SU(4) fermions at fillings 1/2, 4/5 and 5/3 of the n = 1 Landau level, with dipolar repulsion

Fermions with four degenerate flavours on the infinite plane are confined to the n = 1 Landau level, with ν particles per flux quantum. Lengths are in magnetic lengths. Parallel dipoles stand side by side in a frozen Gaussian transverse state with oscillator length 0.2. The net contact term is tuned to zero, and the rest falls as 1/r³. The pair potential is v(r) = (4/√π) ∫₀^∞ s² exp(−s²r²) ds/(1 + 0.08s²)^(3/2). The level's form factor is F = 1 − (1/2)x, with x = k². We bound ε, the least interaction energy per particle less the uniform mean field, over all flavour states, in this projected model.

Bounds are rounded outwards: lower ones and their terms down, and upper ones (the trial states' energies) up. Gaps and percentages come from the printed numbers.

The guiding centres Rⱼ have a structure factor s = ⟨|Σⱼ exp(ik·Rⱼ)|²⟩/N ≥ 0, averaged over angles and without the mean density's peak. Write x = k² and [f] = ∫s f exp(−x/2) dx. A particle has on average aₘ = 2ν − 2(−1)ᵐ + [Lₘ] ≥ 0 partners of relative angular momentum m, with Laguerre's Lₘ(x). Swapping a pair's flavours gives −(−1)ᵐ, so the SU(4) generators' structure factor, also nonnegative, has moments [Lₘ]′ = 15/2 − (5/4)aₘ for even m and −15/2 + (3/4)aₘ for odd m. With U = (1 − (1/2)x)² v̂/(4π), ε = ε₀ + [U]/2, where ε₀ = −½∫U exp(−x/2) dx = −1.2436, rounded down. Since s ≥ 0, any W ≤ U has [W] ≤ [U], and any Y ≥ 0 has [Y] ≥ 0. A certificate is a W whose moment the constraints bound from below. Interval arithmetic proves each inequality for all x > 0.

ν = 1/2.
W = 0.55175L₀ + 0.547L₂ + 0.042L₃ = 1.14075 − 1.22x + 0.673x²/2 − 0.042x³/6 ≤ U
Y = 0.001L₀ ≥ 0

x | 0.5 | 1 | 2.4 | 4 | 7 | 10.6 | 15
U | 0.944 | 0.391 | 0.055 | 1.248 | 6.792 | 17.72 | 35.84
W | 0.614 | 0.250 | 0.054 | 1.197 | 6.688 | 17.68 | 34.93
Y | 0.001 | 0.001 | 0.001 | 0.001 | 0.001 | 0.001 | 0.001

So [W] − [Y]′ = 2.106 − 2.2815ν + 0.553a₀ + 0.547a₂ + 0.042a₃, and ε ≥ −1.2436 + 0.4826 = −0.7610.

ν = 4/5.
W = 0.50575L₀ + 0.5L₂ + 0.025L₃ = 1.03075 − 1.075x + 0.575x²/2 − 0.025x³/6 ≤ U
Y = 0.001L₀ ≥ 0

x | 0.5 | 1 | 2.1 | 4 | 7 | 10 | 18.7
U | 0.944 | 0.391 | 0.004 | 1.248 | 6.792 | 15.63 | 54.25
W | 0.565 | 0.239 | 0.003 | 1.064 | 6.164 | 14.86 | 54.22
Y | 0.001 | 0.001 | 0.001 | 0.001 | 0.001 | 0.001 | 0.001

So [W] − [Y]′ = 1.954 − 2.0615ν + 0.507a₀ + 0.5a₂ + 0.025a₃, and ε ≥ −1.2436 + 0.1524 = −1.0912.

ν = 5/3. No short certificate was found that gains much.

Upper bounds come from Hartree–Fock states with full flavours and one partly filled. Uniform occupation f of a flavour gives its particles fε₀. Two crystals that converged poorly are left out.

State | ν = 1/2 | ν = 4/5 | ν = 5/3
uniform occupation | −0.621 | −0.994 | −1.077
stripes | −0.684 (period 5) | −1.013 (period 4.9) | −1.093 (period 4.9)
triangular Wigner crystal | −0.662 | −1.020 (of holes) | −1.093 (of holes)
triangular crystal of 2-particle bubbles | −0.684 | – | −1.093 (of holes)
triangular crystal of 3-particle bubbles | −0.675 | – | –

Optimized lower bounds follow, first from the pair constraints up to a given m, and last with one group of them left out.

Constraints | ν = 1/2 | ν = 4/5 | ν = 5/3 | Time
s ≥ 0 alone | −1.244 | −1.244 | −1.244 | –
m ≤ 1 | −1.244 | −1.244 | −1.244 | 0.03 s
m ≤ 3 | −0.756 | −1.088 | −1.244 | 0.05 s
m ≤ 5 | −0.756 | −1.075 | −1.244 | 0.05 s
m ≤ 7 | −0.756 | −1.075 | −1.244 | 0.08 s
m ≤ 11 | −0.756 | −1.074 | −1.244 | 0.1 s
m ≤ 15 | −0.756 | −1.074 | −1.244 | 0.1 s
m ≤ 19 | −0.756 | −1.074 | −1.244 | 0.2 s
m ≤ 18 without aₘ ≥ 0 | −1.244 | −1.244 | −1.244 | –
m ≤ 19 without the flavour channel | −0.756 | −1.074 | −1.244 | –

With gaps relative to the best trial energy:
At ν = 1/2, −0.756 ≤ ε ≤ −0.684 (11%); at maximal polarization, the pair constraints of the one partly filled flavour give ε ≥ −0.751.
At ν = 4/5, −1.074 ≤ ε ≤ −1.020 (5.3%); at maximal polarization, the pair constraints of the one partly filled flavour give ε ≥ −1.024.
At ν = 5/3, −1.244 ≤ ε ≤ −1.093 (14%); at maximal polarization, the pair constraints of the one partly filled flavour give ε ≥ −1.108.

The first amplitudes at the relaxations' optima are uncertified, and 0 means under 0.0005. They're left out for ν = 5/3.

m | 0 | 1 | 2 | 3 | 4 | 5 | 6 | 7
pseudopotential Vₘ | 0.836 | 0.174 | 0.669 | 0.117 | 0.0439 | 0.0236 | 0.0152 | 0.0109
ν = 1/2: aₘ with pair constraints | 0 | 1.19 | 0 | 0 | 1.27 | 5.24 | 0 | 0
in the best trial state | 0 | 1.46 | 0 | 1.64 | 0 | 2.28 | 0 | 2.47
ν = 4/5: aₘ with pair constraints | 0 | 3.07 | 0 | 0.94 | 4.30 | 0 | 0 | 4.85
in the best trial state | 0 | 3.00 | 0 | 3.04 | 0 | 3.18 | 0 | 3.35